Sharing the kinetic energy among the terms of the potential 10r^(3/2) + r⁴

In the continuum in three dimensions, H = −∇² + V(r) (ħ = 1, mass ½), with V(r) = 10r^(3/2) + r⁴. Bound the lowest level E for ℓ = 0, ℓ = 4 and ℓ = 6 by splitting H into two one-term problems. Errors, in brackets, are relative to the kinetic energy.

Bounds are rounded outwards (lower ones down, upper ones up), and the scaled levels ε are rounded down. Errors come from the printed numbers.

Give each term a share x of T = −∇². The lowest level of a sum is at least the sum of the lowest levels, which by scaling are 10^(4/7) x^(3/7) ε for 10r^(3/2) and x^(2/3) ε for r⁴. Each ε is the level for coefficients of unit size. It depends on λ, where the centrifugal term is (λ² − ¼)/r². Validated node counts bound ε from below. The best shares make ⟨T⟩ equal in the pieces' own ground states. Next, λ²/r² can have its own shares y, so that a piece's kinetic part is proportional to x(−d²/dr² − 1/(4r²)) + yλ²/r², and its own λ is λ√(y/x). The best y make the pieces agree on ⟨1/r²⟩ too. Moments are uncertified, as is a piece's slack, which is its energy in the true state minus its lowest level. Errors are measured from the middle of the true level's interval.

For ℓ = 0, λ = 0.5, and the true level has 10.50841 < E < 10.50842, ⟨T⟩ ≈ 4.77 and ⟨1/r²⟩ ≈ 6.45. With ε = 2.70809 and 3.79967, equal shares give 7.500 + 2.394, or E ≥ 9.89 (13%), and ⟨T⟩ ≈ 6.43 and 3.19. Shares 0.849 and 0.151 give 9.4107 + 1.0775, or E ≥ 10.488 (0.43%), with ⟨T⟩ ≈ 4.75 and 4.76, and ⟨1/r²⟩ ≈ 6.57 and 5.74. With both kinds of share:
term | x | y | own λ | ε | level | ⟨1/r²⟩ | share of slack
10r^(3/2) | 0.83 | 0.879 | 0.51455 | 2.73141 | 9.4001 | 6.45 | 22%
r⁴ | 0.17 | 0.121 | 0.42183 | 3.56239 | 1.0932 | 6.45 | 78%
This sums to E ≥ 10.493 (0.32%), so y removes 24% of the error. The radial function exp(−½(r/b)²) has ⟨H⟩ ≈ 1.5/b² + 12.78457b^(3/2) + 3.75b⁴. At b = 0.561 that is 4.76613 + 5.37193 + 0.37143, so E ≤ 10.5095 (0.023%).

For ℓ = 4, λ = 4.5, and the true level has 35.84161 < E < 35.84162, ⟨T⟩ ≈ 17.8 and ⟨1/r²⟩ ≈ 0.713. With ε = 8.45069 and 19.3012, equal shares give 23.405 + 12.159, or E ≥ 35.56 (1.6%), and ⟨T⟩ ≈ 20.1 and 16.2. Shares 0.619 and 0.381 give 25.6475 + 10.1438, or E ≥ 35.791 (0.28%), with ⟨T⟩ ≈ 17.8 and 17.7, and ⟨1/r²⟩ ≈ 0.726 and 0.692. With both kinds of share:
term | x | y | own λ | ε | level | ⟨1/r²⟩
10r^(3/2) | 0.52 | 0.641 | 4.9962 | 9.10741 | 25.6514 | 0.713
r⁴ | 0.48 | 0.359 | 3.8917 | 16.605 | 10.1797 | 0.714
This sums to E ≥ 35.831 (0.060%), so y removes 79% of the error. The radial function r⁴ exp(−½(r/b)^2.1) has ⟨H⟩ ≈ 6.277622/b² + 32.01548b^(3/2) + 27.2629b⁴. At b = 0.594 that is 17.79190 + 14.65682 + 3.39405, so E ≤ 35.8428 (0.0067%).

For ℓ = 6, λ = 6.5, and the true level has 48.86585 < E < 48.86586, ⟨T⟩ ≈ 25.0 and ⟨1/r²⟩ ≈ 0.509. With ε = 11.0528 and 28.8151, equal shares give 30.612 + 18.152, or E ≥ 48.76 (0.42%), and ⟨T⟩ ≈ 26.2 and 24.2. Shares 0.545 and 0.455 give 31.7635 + 17.0462, or E ≥ 48.809 (0.23%), with ⟨T⟩ ≈ 25.0 and 25.0, and ⟨1/r²⟩ ≈ 0.517 and 0.499. With both kinds of share:
term | x | y | own λ | ε | level | ⟨1/r²⟩
10r^(3/2) | 0.44 | 0.562 | 7.3461 | 12.1221 | 31.78341 | 0.509
r⁴ | 0.56 | 0.438 | 5.7485 | 25.1309 | 17.07393 | 0.508
This sums to E ≥ 48.8573 (0.034%), so y removes 85% of the error. The radial function r⁶ exp(−½(r/b)^2.1) has ⟨H⟩ ≈ 8.677393/b² + 40.157836b^(3/2) + 47.3859b⁴. At b = 0.589 that is 25.01259 + 18.15278 + 5.70309, so E ≤ 48.8685 (0.011%).